# A lower bound that keeps the on-site repulsion, by freezing one spin at a time: the π electrons of the cation N[CH+]Cl

The cation CH₃ClN⁺ (SMILES N[CH+]Cl). Bond lengths in Å: N–C 1.29. We keep 4 electrons in 3 atom-centred combinations of RHF/cc-pVDZ orbitals, and freeze the other 28. They are 1 = p(N), 2 = p(C), 3 = p(Cl). Only the Coulomb integrals (pp|qq) are kept, and the mean field of the others is included in h.

H = Σ h_pq E_pq + ½ Σ (pq|rs) (E_pq E_rs − δ_qr E_ps), where E_pq = a†_p↑ a_q↑ + a†_p↓ a_q↓. It is defined by these rounded integrals, in units of 10 millihartree, with h_pq = h_qp and (pq|rs) = (qp|rs) = (rs|pq). Any others are zero.
h11 = −172, h22 = −160, h33 = −166, h12 = −15, h13 = 2, h23 = −11
(11|11) = 71, (11|22) = 35, (11|33) = 20, (22|22) = 64, (22|33) = 29, (33|33) = 54

Proved bounds are rounded outwards, gaps and percentages come from the printed bounds, and a number after “at most” is rounded up. Means, estimates and other approximate numbers below are rounded one at a time, so a list of them can miss its exact total in the last digit, and one that shows as zero may just be small.

The aim is to bound the lowest energy E of 4 electrons from below, by an argument whose matrices have only one row for each orbital. Write n1 = E_11, T12 = E_12 + E_21 and so on, and |A|² = A†A.

## A trial state

For an upper bound use a Gutzwiller state ψ. Start from the determinant with these molecular orbitals, given as unnormalized combinations of orbitals 1 to 3:
two electrons in each of (20, 9, 0) and (−1, 2, 10)
Expand it in occupations of the original orbitals, and multiply each term by g_p for every doubly occupied p, with g = (0.55, 0.8, 0.65).
Summing exactly over its 9 determinants gives, for the occupations and the main hops,
⟨n1⟩ ≈ 1.42, ⟨n2⟩ ≈ 0.72, ⟨n3⟩ ≈ 1.85, ⟨T12⟩ ≈ 1.62, ⟨T23⟩ ≈ 0.86
The one-electron part of H has the mean −703.108 and the repulsion 198.328, both rounded up, so E ≤ −504.78.

## Dropping the fluctuations

Measure the charges from round values near their means, δn = n − (1.4, 0.7, 1.9), and let W = ½ Σ (pp|qq) δn_p δn_q, summed over all p and q. Then
H − W = −308.8 − 45.6 n1 − 43.1 n2 − 42.1 n3 − 15 T12 + 2 T13 − 11 T23
Call the matrix of this one-electron operator F. Its eigenvalues, rounded down and checked exactly, are −61.55, −45.2 and −24.06. The Coulomb matrix (pp|qq) is positive definite, so dropping W and filling the lowest levels gives Onsager's bound, E ≥ −308.8 − 2·61.55 − 2·45.2 = −522.3.

That is about 17.52 below the upper bound, and ⟨W⟩ in ψ accounts for 13.03 of it, because hopping keeps the charges fluctuating:
⟨δn1²⟩ ≈ 0.31, ⟨δn2²⟩ ≈ 0.35, ⟨δn3²⟩ ≈ 0.13

## How much on-site repulsion can be kept

The next argument can handle on-site terms ½ u_p δn_p², so take as much of them out of W as leaves the rest a sum of squares. Then Σ u_p c_p² can't exceed Σ (pp|qq) c_p c_q for any charges c that add up to zero. The tightest limits from moving one charge between two orbitals, along with the tightest for each orbital, are
u1 + u2 ≤ 65, u2 + u3 ≤ 60
W is smallest on a pattern of charges near c = (−1, 2, −1), which gives the limit u1 + 4 u2 + u3 ≤ 165.
Each unit of u_p gains about ½ ⟨δn_p²⟩, and the estimates here use unrounded values. Equal values can go up to about 27.4, for an estimated gain of 10.8. By this estimate, it is better to spend where the fluctuation is largest for its coefficient in these limits. Within the limits from every possible c, we maximize a weighted sum of the √(u_p + ū), where ū is the limit for equal values. We try weighting by the fluctuations, and then by how fast each u_p raises the next argument's bound, and keep the u with the higher bound. Tuning numerically gives
u = (44, 19, 39), with an estimated gain of 12.6.
The δn add up to zero, so eliminate δn3 from W′ = W − ½ Σ u_p δn_p² and complete the square in each of the others in turn. The weights are about 1.0 and 0.75, both positive, so W′ ≥ 0, and dropping it leaves a Hubbard model.

## Freezing one spin at a time

Let z_p = n_p − 1 and s_pσ = 2 a†_pσ a_pσ − 1, which is ±1. Then ½ u_p z_p² = Δ_p (1 + s_p↑ s_p↓), with Δ = u/4. Following Langer and Mattis, give half of this interaction to each spin. The up electrons then move in a potential ±Δ_p that the down electrons set:
K↑ = Σ M_pq (a†_p↑ a_q↑ − ½ δ_pq), with M_pq = f_pq + δ_pq Δ_p s_p↓,
and likewise for K↓. Off the diagonal, f = F. On it, f_pp = F_pp − u_p z̄_p − μ − v_p, where z̄ = z − δn is roughly the mean of z, and μ is a chemical potential, which is tuned, and usually puts zero between the filled and empty eigenvalues of f, or near a half-filled one. The terms v_p z_p are held back to cancel ones that the squares will produce, so v is adjusted to match those, both before and after the squares are rounded. Take
Δ = (11, 4.75, 9.75)
z̄ = (0.4, −0.3, 0.9)
μ = −39
v = (−5.9, 1.6, −8)
Then f has the diagonal (−18.3, 0, −30.2). The constant gains tr F + Σ Δ + ½ Σ u z̄² + μ Σ z, and becomes −308.8 − 130.8 + 25.5 + 20.17 − 39 = −432.93. So
H ≥ K↑ + K↓ − 432.93 − 5.9 z1 + 1.6 z2 − 8 z3

For two vectors χ and φ, let C = Σ χ_p a_p↑ and B = Σ (Mφ)_p a_p↑. The s_p↓ commute with every a_q↑, so B†B + BB† is just |Mφ|², and the terms with six fermion operators cancel between these two squares:
|wC + B|² + |wC† − B†|² = w² |χ|² + |Mφ|² + w ([C†, B] + [B†, C])
If the χ and φ run over dual bases, the commutators add up to 4K↑. Since s² = 1, |Mφ|² = φ·Qφ + 2 Σ Δ_p φ_p (fφ)_p s_p↓, where Q = f² + Δ². So, dividing by 4w and adding the two spins,
K↑ + K↓ ≥ −Σ (w |χ|² + φ·Qφ/w)/2 − Σ r_p z_p, with r_p = Δ_p Σ φ_p (fφ)_p/w,
where the unlabelled sums run over the basis, and each member has its own w > 0. Call the first sum the cost. The lower triangle of Q, rounded, is
1: 685
2: 253, 369
3: 68, 302, 1132

## Choosing the basis

The simplest choice makes χ = φ each orbital in turn, with w = √Q_pp. The cost is then about 26.2 + 19.2 + 33.6 = 79.0, which would give about −511.9 if the terms in z still cancelled. That wastes the off-diagonal part of Q. Replacing the basis vector φ⁽ᵏ⁾ by φ⁽ᵏ⁾ − x φ⁽ʲ⁾, and χ⁽ʲ⁾ by χ⁽ʲ⁾ + x χ⁽ᵏ⁾, keeps the bases dual. To second order it is best at x = Q_jk/(w_j (w_j + w_k)), where it gains Q_jk²/(2 w_j w_k (w_j + w_k)). These are the pairs with a Q_jk that is not rounded to zero, or the twelve largest if there are more, worked out from the unrounded Q.

| j, k | x | estimated gain |
| --- | --- | --- |
| 1, 2 | 0.21 | 1.40 |
| 1, 3 | 0.04 | 0.04 |
| 2, 3 | 0.30 | 1.34 |

No basis can bring the cost below the trace of √Q, which is about 75.9. That is reached when Σ w χχᵀ = √Q, so take the χ from completing squares in √Q, which to first order gives the x above. We choose the basis before the last adjustment of v, and so with a Q slightly different from the one shown. The dual vectors φ form a triangular matrix. Round it to one decimal, move entries below its diagonal by 0.1 where that lowers the cost, and drop those that gain almost nothing. The χ are then the exact duals of the φ, and are shown rounded. Each w is near √(φ·Qφ/|χ|²), and each cost (w |χ|² + φ·Qφ/w)/2 is rounded up.

| φ | χ | φ·Qφ | w | cost |
| --- | --- | --- | --- | --- |
| (1, 0, 0) | (1, 0.2, −0.02) | 685 | 26 | 26.7 |
| (−0.2, 1, 0) | (0, 1, 0.4) | 295 | 16 | 18.5 |
| (0.1, −0.4, 1) | (0, 0, 1) | 949.6 | 31 | 30.82 |

They give r ≈ (−5.964, 1.657, −8.052). Since |z_p| ≤ 1, what is left of Σ (v_p − r_p) z_p is at least −0.18. Hence
E ≥ −432.93 − 26.7 − 18.5 − 30.82 − 0.18 = −509.13
which closes 75% of the gap between Onsager's bound and the upper bound.

## Where the slack is

The lower bound is at most 4.35 below the upper bound. Evaluating each nonnegative part in ψ shows where that slack lies.

| part | slack |
| --- | --- |
| W′, the repulsion that was dropped | 0.39 |
| the squares of the first row | 1.68 |
| the squares of the second row | 0.13 |
| the squares of the third row | 1.87 |
| rounding, and the leftover terms in z | 0.28 |

## Result

So −509.13 ≤ E ≤ −504.78 is proved for this Hamiltonian. The window is 4.35 wide (about 44 millihartree). Diagonalizing in floating point gives E ≈ −504.80, which isn't part of the proof.

# The same method for one Be–H σ bond and one unpaired electron of CH₃O···H···BeH with H1 2.25 Å from O and 1.29 Å from Be

The reacting complex CH₃O···H···BeH, with H1 2.25 Å from O and 1.29 Å from Be, in a straight line. We keep 3 electrons in 3 atom-centred combinations of ROHF/6-31G orbitals of the doublet, and freeze the other 20. They are 1 = s(H1), 2 = sp(Be→H1), 3 = p(O). Only the Coulomb integrals (pp|qq) are kept, and the mean field of the others is included in h.

H = Σ h_pq E_pq + ½ Σ (pq|rs) (E_pq E_rs − δ_qr E_ps), where E_pq = a†_p↑ a_q↑ + a†_p↓ a_q↓. It is defined by these rounded integrals, in units of 10 millihartree, with h_pq = h_qp and (pq|rs) = (qp|rs) = (rs|pq). Any others are zero.
h11 = −106, h22 = −69, h33 = −102, h12 = −36, h13 = −5
(11|11) = 90, (11|22) = 42, (11|33) = 25, (22|22) = 45, (22|33) = 17, (33|33) = 78

The aim is to bound the lowest energy E of 3 electrons from below, by an argument whose matrices have only one row for each orbital.

## A trial state

For an upper bound use a Gutzwiller state ψ. Start from the determinant with these molecular orbitals, given as unnormalized combinations of orbitals 1 to 3:
two electrons in (10, 9, 1)
one up electron in (−1, −2, 20)
Expand it in occupations of the original orbitals, and multiply each term by g_p for every doubly occupied p, with g = (0.8, 0.9, 0.85).
Summing exactly over its 9 determinants gives, for the occupations and the main hops,
⟨n1⟩ ≈ 1.03, ⟨n2⟩ ≈ 0.96, ⟨n3⟩ ≈ 1.00, ⟨T12⟩ ≈ 1.97, ⟨T13⟩ ≈ 0.15
The one-electron part of H has the mean −349.919 and the repulsion 95.999, both rounded up, so E ≤ −253.92.

## Dropping the fluctuations

Measure the charges from round values near their means, δn = n − (1, 1, 1), and let W = ½ Σ (pp|qq) δn_p δn_q, summed over all p and q. Then
H − W = −190.5 + 6 n1 + 12.5 n2 − 21 n3 − 36 T12 − 5 T13
Its eigenvalues, rounded down and checked exactly, are −28.71, −19.37 and 45.56. The Coulomb matrix (pp|qq) is positive definite, so dropping W and filling the lowest levels gives Onsager's bound, E ≥ −190.5 − 2·28.71 − 19.37 = −267.29.

That is about 13.37 below the upper bound, and ⟨W⟩ in ψ accounts for 10.94 of it, because hopping keeps the charges fluctuating:
⟨δn1²⟩ ≈ 0.42, ⟨δn2²⟩ ≈ 0.42, ⟨δn3²⟩ ≈ 0.01

## How much on-site repulsion can be kept

The next argument can handle on-site terms ½ u_p δn_p², so take as much of them out of W as leaves the rest a sum of squares. Then Σ u_p c_p² can't exceed Σ (pp|qq) c_p c_q for any charges c that add up to zero. The tightest limits from moving one charge between two orbitals, along with the tightest for each orbital, are
u1 + u2 ≤ 51, u2 + u3 ≤ 89
W is smallest on a pattern of charges near c = (−3, 4, −1), which gives the limit 9 u1 + 16 u2 + u3 ≤ 614.
Equal values can go up to about 23.6, for an estimated gain of 10.0. Tuning numerically gives
u = (32, 16, 52), with an estimated gain of 10.2.
The δn add up to zero, so eliminate δn3 from W′ = W − ½ Σ u_p δn_p² and complete the square in each of the others in turn. The weights are about 17 and 0.56, both positive, so W′ ≥ 0, and dropping it leaves a Hubbard model.

## Freezing one spin at a time

Take
Δ = (8, 4, 13)
z̄ = (0, 0, 0)
μ = −14
v = (−0.1, 0.7, −3.4)
Then f has the diagonal (20.1, 25.8, −3.6). The constant gains tr F + Σ Δ + ½ Σ u z̄² + μ Σ z, and becomes −190.5 − 2.5 + 25 = −168. So
H ≥ K↑ + K↓ − 168 − 0.1 z1 + 0.7 z2 − 3.4 z3

The lower triangle of Q, rounded, is
1: 1789
2: −1652, 1978
3: −83, 180, 207

## Choosing the basis

The simplest choice makes χ = φ each orbital in turn, with w = √Q_pp. The cost is then about 42.3 + 44.5 + 14.4 = 101.2, which would give about −269.2 if the terms in z still cancelled. That wastes the off-diagonal part of Q. These are the pairs with a Q_jk that is not rounded to zero, or the twelve largest if there are more, worked out from the unrounded Q.

| j, k | x | estimated gain |
| --- | --- | --- |
| 1, 2 | −0.45 | 8.36 |
| 1, 3 | −0.03 | 0.10 |
| 2, 3 | 0.07 | 0.43 |

No basis can bring the cost below the trace of √Q, which is about 88.4. That is reached when Σ w χχᵀ = √Q, so take the χ from completing squares in √Q, which to first order gives the x above.

| φ | χ | φ·Qφ | w | cost |
| --- | --- | --- | --- | --- |
| (1, 0, 0) | (1, −0.6, −0.06) | 1789 | 36 | 49.4 |
| (0.6, 1, 0) | (0, 1, 0.1) | 639 | 25 | 25.41 |
| (0, −0.1, 1) | (0, 0, 1) | 190.7 | 14 | 13.82 |

They give r ≈ (−0.13, 0.75, −3.34). Since |z_p| ≤ 1, what is left of Σ (v_p − r_p) z_p is at least −0.14. Hence
E ≥ −168 − 49.4 − 25.41 − 13.82 − 0.14 = −256.77
which closes 79% of the gap between Onsager's bound and the upper bound.

## Where the slack is

The lower bound is at most 2.85 below the upper bound.

| part | slack |
| --- | --- |
| W′, the repulsion that was dropped | 0.71 |
| the squares of the first row | 0.34 |
| the squares of the second row | 0.85 |
| the squares of the third row | 0.79 |
| rounding, and the leftover terms in z | 0.17 |
| rounding of the total and of the rows above | −0.01 |

## Result

So −256.77 ≤ E ≤ −253.92 is proved for this Hamiltonian. The window is 2.85 wide (about 29 millihartree). Diagonalizing in floating point gives E ≈ −253.97, which isn't part of the proof.

# The same method for 3 electrons in 3 orbitals of HOO···Cl···BeH with Cl 1.91 Å from O2 and 2.67 Å from Be

The reacting complex HOO···Cl···BeH, with Cl 1.91 Å from O2 and 2.67 Å from Be, in a straight line. We keep 3 electrons in 3 atom-centred combinations of ROHF/6-31G orbitals of the doublet, and freeze the other 36. They are 1 = p(Cl), 2 = p(O2), 3 = sp(Be). Only the Coulomb integrals (pp|qq) are kept, and the mean field of the others is included in h.

H = Σ h_pq E_pq + ½ Σ (pq|rs) (E_pq E_rs − δ_qr E_ps), where E_pq = a†_p↑ a_q↑ + a†_p↓ a_q↓. It is defined by these rounded integrals, in units of 10 millihartree, with h_pq = h_qp and (pq|rs) = (qp|rs) = (rs|pq). Any others are zero.
h11 = −115, h22 = −122, h33 = −67, h12 = 16, h13 = −12
(11|11) = 57, (11|22) = 31, (11|33) = 27, (22|22) = 82, (22|33) = 15, (33|33) = 45

The aim is to bound the lowest energy E of 3 electrons from below, by an argument whose matrices have only one row for each orbital.

## A trial state

For an upper bound use a Gutzwiller state ψ. Start from the determinant with these molecular orbitals, given as unnormalized combinations of orbitals 1 to 3:
two electrons in (−7, 10, −4)
one up electron in (7, 9, 10)
Expand it in occupations of the original orbitals, and multiply each term by g_p for every doubly occupied p, with g = (1, 0.35, 0.45).
Summing exactly over its 9 determinants gives, for the occupations and the main hops,
⟨n1⟩ ≈ 1.24, ⟨n2⟩ ≈ 1.12, ⟨n3⟩ ≈ 0.64, ⟨T12⟩ ≈ −1.07, ⟨T13⟩ ≈ 1.41
The one-electron part of H has the mean −356.092 and the repulsion 96.922, both rounded up, so E ≤ −259.17.

## Dropping the fluctuations

Measure the charges from round values near their means, δn = n − (1.2, 1.1, 0.7), and let W = ½ Σ (pp|qq) δn_p δn_q, summed over all p and q. Then
H − W = −176.825 − 22.1 n1 − 25.1 n2 − 9.1 n3 + 16 T12 − 12 T13
Its eigenvalues, rounded down and checked exactly, are −41.82, −15.84 and 1.35. The Coulomb matrix (pp|qq) is positive definite, so dropping W and filling the lowest levels gives Onsager's bound, E ≥ −176.825 − 2·41.82 − 15.84 = −276.305.

That is about 17.14 below the upper bound, and ⟨W⟩ in ψ accounts for 12.95 of it, because hopping keeps the charges fluctuating:
⟨δn1²⟩ ≈ 0.38, ⟨δn2²⟩ ≈ 0.17, ⟨δn3²⟩ ≈ 0.28

## How much on-site repulsion can be kept

The next argument can handle on-site terms ½ u_p δn_p², so take as much of them out of W as leaves the rest a sum of squares. Then Σ u_p c_p² can't exceed Σ (pp|qq) c_p c_q for any charges c that add up to zero. The tightest limits from moving one charge between two orbitals, along with the tightest for each orbital, are
u1 + u2 ≤ 77, u1 + u3 ≤ 48
W is smallest on a pattern of charges near c = (4, −1, −3), which gives the limit 16 u1 + u2 + 9 u3 ≤ 593.
Equal values can go up to about 22.8, for an estimated gain of 9.6. Tuning numerically gives
u = (13, 62, 33), with an estimated gain of 12.5.
The δn add up to zero, so eliminate δn3 from W′ = W − ½ Σ u_p δn_p² and complete the square in each of the others in turn. The weights are about 1.0 and 0.75, both positive, so W′ ≥ 0, and dropping it leaves a Hubbard model.

## Freezing one spin at a time

Take
Δ = (3.25, 15.5, 8.25)
z̄ = (0.2, 0.1, −0.3)
μ = −15
v = (−1, −4.4, 4.6)
Then f has the diagonal (−8.7, −11.9, 11.2). The constant gains tr F + Σ Δ + ½ Σ u z̄² + μ Σ z, and becomes −176.825 − 56.3 + 27 + 2.055 = −204.07. So
H ≥ K↑ + K↓ − 204.07 − z1 − 4.4 z2 + 4.6 z3

The lower triangle of Q, rounded, is
1: 486
2: −330, 638
3: −30, −192, 338

## Choosing the basis

The simplest choice makes χ = φ each orbital in turn, with w = √Q_pp. The cost is then about 22.1 + 25.3 + 18.4 = 65.8, which would give about −269.9 if the terms in z still cancelled. That wastes the off-diagonal part of Q. These are the pairs with a Q_jk that is not rounded to zero, or the twelve largest if there are more, worked out from the unrounded Q.

| j, k | x | estimated gain |
| --- | --- | --- |
| 1, 2 | −0.32 | 2.06 |
| 1, 3 | −0.03 | 0.03 |
| 2, 3 | −0.17 | 0.91 |

No basis can bring the cost below the trace of √Q, which is about 61.7. That is reached when Σ w χχᵀ = √Q, so take the χ from completing squares in √Q, which to first order gives the x above.

| φ | χ | φ·Qφ | w | cost |
| --- | --- | --- | --- | --- |
| (1, 0, 0) | (1, −0.4, −0.08) | 486.3 | 20 | 23.83 |
| (0.4, 1, 0) | (0, 1, −0.3) | 452 | 20 | 22.2 |
| (0.2, 0.3, 1) | (0, 0, 1) | 247.6 | 16 | 15.74 |

They give r ≈ (−0.96, −4.37, 4.54). Since |z_p| ≤ 1, what is left of Σ (v_p − r_p) z_p is at least −0.13. Hence
E ≥ −204.07 − 23.83 − 22.2 − 15.74 − 0.13 = −265.97
which closes 60% of the gap between Onsager's bound and the upper bound.

## Where the slack is

The lower bound is at most 6.80 below the upper bound.

| part | slack |
| --- | --- |
| W′, the repulsion that was dropped | 0.42 |
| the squares of the first row | 1.70 |
| the squares of the second row | 2.14 |
| the squares of the third row | 2.44 |
| rounding, and the leftover terms in z | 0.11 |
| rounding of the total and of the rows above | −0.01 |

## Result

So −265.97 ≤ E ≤ −259.17 is proved for this Hamiltonian. The window is 6.80 wide (about 68 millihartree). Diagonalizing in floating point gives E ≈ −259.21, which isn't part of the proof.

# The same method for one Be–Cl σ bond and one unpaired electron of HOO···Cl···BeH with Cl 2.37 Å from O2 and 2.21 Å from Be

The reacting complex HOO···Cl···BeH, with Cl 2.37 Å from O2 and 2.21 Å from Be, in a straight line. We keep 3 electrons in 3 atom-centred combinations of ROHF/6-31G orbitals of the doublet, and freeze the other 36. They are 1 = sp(Cl→Be), 2 = p(O2), 3 = sp(Be→Cl). Only the Coulomb integrals (pp|qq) are kept, and the mean field of the others is included in h.

H = Σ h_pq E_pq + ½ Σ (pq|rs) (E_pq E_rs − δ_qr E_ps), where E_pq = a†_p↑ a_q↑ + a†_p↓ a_q↓. It is defined by these rounded integrals, in units of 10 millihartree, with h_pq = h_qp and (pq|rs) = (qp|rs) = (rs|pq). Any others are zero.
h11 = −129, h22 = −102, h33 = −78, h12 = 7, h13 = −22
(11|11) = 66, (11|22) = 21, (11|33) = 34, (22|22) = 81, (22|33) = 14, (33|33) = 45

The aim is to bound the lowest energy E of 3 electrons from below, by an argument whose matrices have only one row for each orbital.

## A trial state

For an upper bound use a Gutzwiller state ψ. Start from the determinant with these molecular orbitals, given as unnormalized combinations of orbitals 1 to 3:
two electrons in (5, −1, 3)
one up electron in (1, 5, 1)
Expand it in occupations of the original orbitals, and multiply each term by g_p for every doubly occupied p, with g = (0.9, 0.5, 0.8).
Summing exactly over its 9 determinants gives, for the occupations and the main hops,
⟨n1⟩ ≈ 1.44, ⟨n2⟩ ≈ 1.00, ⟨n3⟩ ≈ 0.56, ⟨T12⟩ ≈ −0.22, ⟨T13⟩ ≈ 1.77
The one-electron part of H has the mean −371.779 and the repulsion 88.928, both rounded up, so E ≤ −282.85.

## Dropping the fluctuations

Measure the charges from round values near their means, δn = n − (1.4, 1, 0.6), and let W = ½ Σ (pp|qq) δn_p δn_q, summed over all p and q. Then
H − W = −179.64 − 28.2 n1 − 23.7 n2 − 11.9 n3 + 7 T12 − 22 T13
Its eigenvalues, rounded down and checked exactly, are −45.08, −22.73 and 4. The Coulomb matrix (pp|qq) is positive definite, so dropping W and filling the lowest levels gives Onsager's bound, E ≥ −179.64 − 2·45.08 − 22.73 = −292.53.

That is about 9.68 below the upper bound, and ⟨W⟩ in ψ accounts for 8.15 of it, because hopping keeps the charges fluctuating:
⟨δn1²⟩ ≈ 0.36, ⟨δn2²⟩ ≈ 0.01, ⟨δn3²⟩ ≈ 0.36

## How much on-site repulsion can be kept

The next argument can handle on-site terms ½ u_p δn_p², so take as much of them out of W as leaves the rest a sum of squares. Then Σ u_p c_p² can't exceed Σ (pp|qq) c_p c_q for any charges c that add up to zero. The tightest limits from moving one charge between two orbitals, along with the tightest for each orbital, are
u1 + u3 ≤ 43, u2 + u3 ≤ 98
Equal values can go up to about 21.4, for an estimated gain of 7.8. Tuning numerically gives
u = (24, 79, 17), with an estimated gain of 7.8.
The δn add up to zero, so eliminate δn3 from W′ = W − ½ Σ u_p δn_p² and complete the square in each of the others in turn. The weights are about 1.0 and 0.75, both positive, so W′ ≥ 0, and dropping it leaves a Hubbard model.

## Freezing one spin at a time

Take
Δ = (6, 19.75, 4.25)
z̄ = (0.4, 0, −0.4)
μ = −21
v = (−2.9, −1, 2.3)
Then f has the diagonal (−13.9, −1.7, 13.6). The constant gains tr F + Σ Δ + ½ Σ u z̄² + μ Σ z, and becomes −179.64 − 63.8 + 30 + 3.28 = −210.16. So
H ≥ K↑ + K↓ − 210.16 − 2.9 z1 − z2 + 2.3 z3

The lower triangle of Q, rounded, is
1: 762
2: −109, 442
3: 7, −154, 687

## Choosing the basis

The simplest choice makes χ = φ each orbital in turn, with w = √Q_pp. The cost is then about 27.6 + 21.0 + 26.2 = 74.8, which would give about −285.0 if the terms in z still cancelled. That wastes the off-diagonal part of Q. These are the pairs with a Q_jk that is not rounded to zero, or the twelve largest if there are more, worked out from the unrounded Q.

| j, k | x | estimated gain |
| --- | --- | --- |
| 1, 2 | −0.08 | 0.21 |
| 1, 3 | 0.00 | 0.00 |
| 2, 3 | −0.16 | 0.46 |

No basis can bring the cost below the trace of √Q, which is about 74.2. That is reached when Σ w χχᵀ = √Q, so take the χ from completing squares in √Q, which to first order gives the x above.

| φ | χ | φ·Qφ | w | cost |
| --- | --- | --- | --- | --- |
| (1, 0, 0) | (1, −0.1, 0.02) | 762 | 27 | 27.76 |
| (0.1, 1, 0) | (0, 1, −0.2) | 428 | 20 | 21.1 |
| (0, 0.2, 1) | (0, 0, 1) | 643.1 | 25 | 25.37 |

They give r ≈ (−2.921, −1.041, 2.312). Since |z_p| ≤ 1, what is left of Σ (v_p − r_p) z_p is at least −0.08. Hence
E ≥ −210.16 − 27.76 − 21.1 − 25.37 − 0.08 = −284.47
which closes 83% of the gap between Onsager's bound and the upper bound.

## Where the slack is

The lower bound is at most 1.62 below the upper bound.

| part | slack |
| --- | --- |
| W′, the repulsion that was dropped | 0.36 |
| the squares of the first row | 0.59 |
| the squares of the second row | 0.37 |
| the squares of the third row | 0.18 |
| rounding, and the leftover terms in z | 0.11 |
| rounding of the total and of the rows above | 0.01 |

## Result

So −284.47 ≤ E ≤ −282.85 is proved for this Hamiltonian. The window is 1.62 wide (about 16 millihartree). Diagonalizing in floating point gives E ≈ −282.88, which isn't part of the proof.